Is there a gap in a qubit chain with the move 0011 ↔ 1100?

Each site of an infinite chain has the states |0⟩, |1⟩, and H = Σhᵢ, where hᵢ acts on 4 consecutive sites as P₁ + P₂, with orthogonal projectors on
P₁: 3|0011⟩ − 2|1100⟩
P₂: the span of |1000⟩, |1111⟩
Bound Δ, the infimum of the positive spectrum over all finite defects and domain walls between zero-energy states.

All bounds are rounded outwards (lower ones down, upper ones up). The percentage width comes from the printed bounds, as does the factor after “at least”, which is rounded down.

The moves conserve the count N(1). Up to period 3, the repeating patterns on which no term acts are 0, 01, 001 and 011.

Upper bounds. H maps a finite defect in such patterns only to other shapes and positions of it, and any positive level among these is at least Δ (z is the Bloch phase per step, tried at ±1). A search of hundreds of defects for low levels gave these examples:
- …000 11 000… only hops, in steps of 2. On it 13H = 26 − 6z − 6z⁻¹. At z = 1 this is 14/13.
- …000 1 000… cannot move. On it H = 1.
- …001001 1 100100… only hops, in steps of 3. On it 13H = 13 − 6z − 6z⁻¹. At z = 1 this is 1/13.

On 5 sites, h₁+h₂ splits the strings on which it acts into connected classes:
00011 01100 (and 2 more with this spectrum): [[9,−6], [−6,4]]/13, eigenvalues 0, 1
00110 11000: [[9,−6], [−6,17]]/13, characteristic polynomial 13x² − 26x + 9, eigenvalues (13 − 2√13)/13, (13 + 2√13)/13
01000 (and 4 more with this spectrum): 1
11111: 2

On 7 sites, h₁+h₂+h₃+h₄ has these lowest classes:
0000011 0001100 0110000 (and 1 more with this spectrum): [[9,−6,0], [−6,13,−6], [0,−6,17]]/13, characteristic polynomial (x − 1)(169x² − 338x + 81), eigenvalues (13 − 2√22)/13, 1, (13 + 2√22)/13
0000110 0011000 1100000: [[9,−6,0], [−6,26,−6], [0,−6,17]]/13, characteristic polynomial 169x³ − 676x² + 757x − 234, eigenvalues 0.517, 1.15, 2.34
0001101 0110001 (and 3 more with this spectrum): [[9,−6], [−6,17]]/13, characteristic polynomial 13x² − 26x + 9, eigenvalues (13 − 2√13)/13, (13 + 2√13)/13
0001111 0110011 0111100 (and 1 more with this spectrum): [[22,−6,0], [−6,13,−6], [0,−6,17]]/13, eigenvalues 7/13, 19/13, 2
0010011 0011100 1100100: [[9,−6,0], [−6,13,−6], [0,−6,4]]/13, eigenvalues 0, 7/13, 19/13
0011011 1100011 1101100: [[9,−6,0], [−6,26,−6], [0,−6,4]]/13, characteristic polynomial 169x³ − 507x² + 302x − 36, eigenvalues 0.160, 0.593, 2.25
0100011 0101100 (and 1 more with this spectrum): [[22,−6], [−6,4]]/13, characteristic polynomial 13x² − 26x + 4, eigenvalues (13 − 3√13)/13, (13 + 3√13)/13

Lower bounds. Let εₘ be the least nonzero level of m consecutive terms with open ends. Terms more than 3 apart commute, so their products are ≥ 0, and ‖h‖ ≤ 1. Squaring the block and adding its translates, as Knabe did, then gives Δ ≥ (mεₘ − 3²)/(m − 3), which no length below makes positive. More flexibly, a semidefinite program makes Σᵢⱼhᵢhⱼ/(m − |i − j|) − γΣhᵢ/m + Y⊗1 − 1⊗Y ≥ 0 on the block, where Y acts on the excited states of m − 1 terms, within each class of strings that they connect. Over all translates Y cancels and only distant products are missing, so H² ≥ γH and Δ ≥ γ.
m | largest matrix | εₘ ≥ | in the class of | unknowns in Y | γ | seconds
4 | 3 | 0.1597 | 0011011 | 41 | fails (≈ −0.019) | 0.05
5 | 6 | 0.1597 | 00011011 | 111 | none | 0.07
6 | 6 | 0.1597 | 000110111 | 279 | 0.0769230 | 0.9
7 | 10 | 0.1597 | 0001101110 | – | not run | 0.1
8 | 10 | 0.1597 | 00011011101 | – | not run | 0.3
9 | 20 | 0.1597 | 000110111010 | – | not run | 0.5

What mattered at m = 6. Each version of that inequality is limited by a worst block state (uncertified), whose products at distance 0, 1, … add up to about the best γ, in units of its energy. With Y = 0 it has 2, ≈0, 5, 39, ≈0, 54% of its energy on successive terms, whereas Y forces equal shares.
version | % of its energy in the leading parts of h | products by distance | γ
Y = 0 | P₁: 60, P₂: 40 | 1.000, 0.191, −1.221, −0.314, ≈0, ≈0 | none
no products beyond distance 3 | P₁: 62, P₂: 38 | 1.000, −0.147, −0.621, −0.232 | none
full | P₁: 100 | 1.0000, ≈0, ≈0, −0.9231, ≈0, ≈0 | 0.0769230

So 0.0769230 ≤ Δ ≤ 1/13, a width of under 0.001% of the upper bound. The level ε₉ exceeds Δ by a factor of at least 2.0.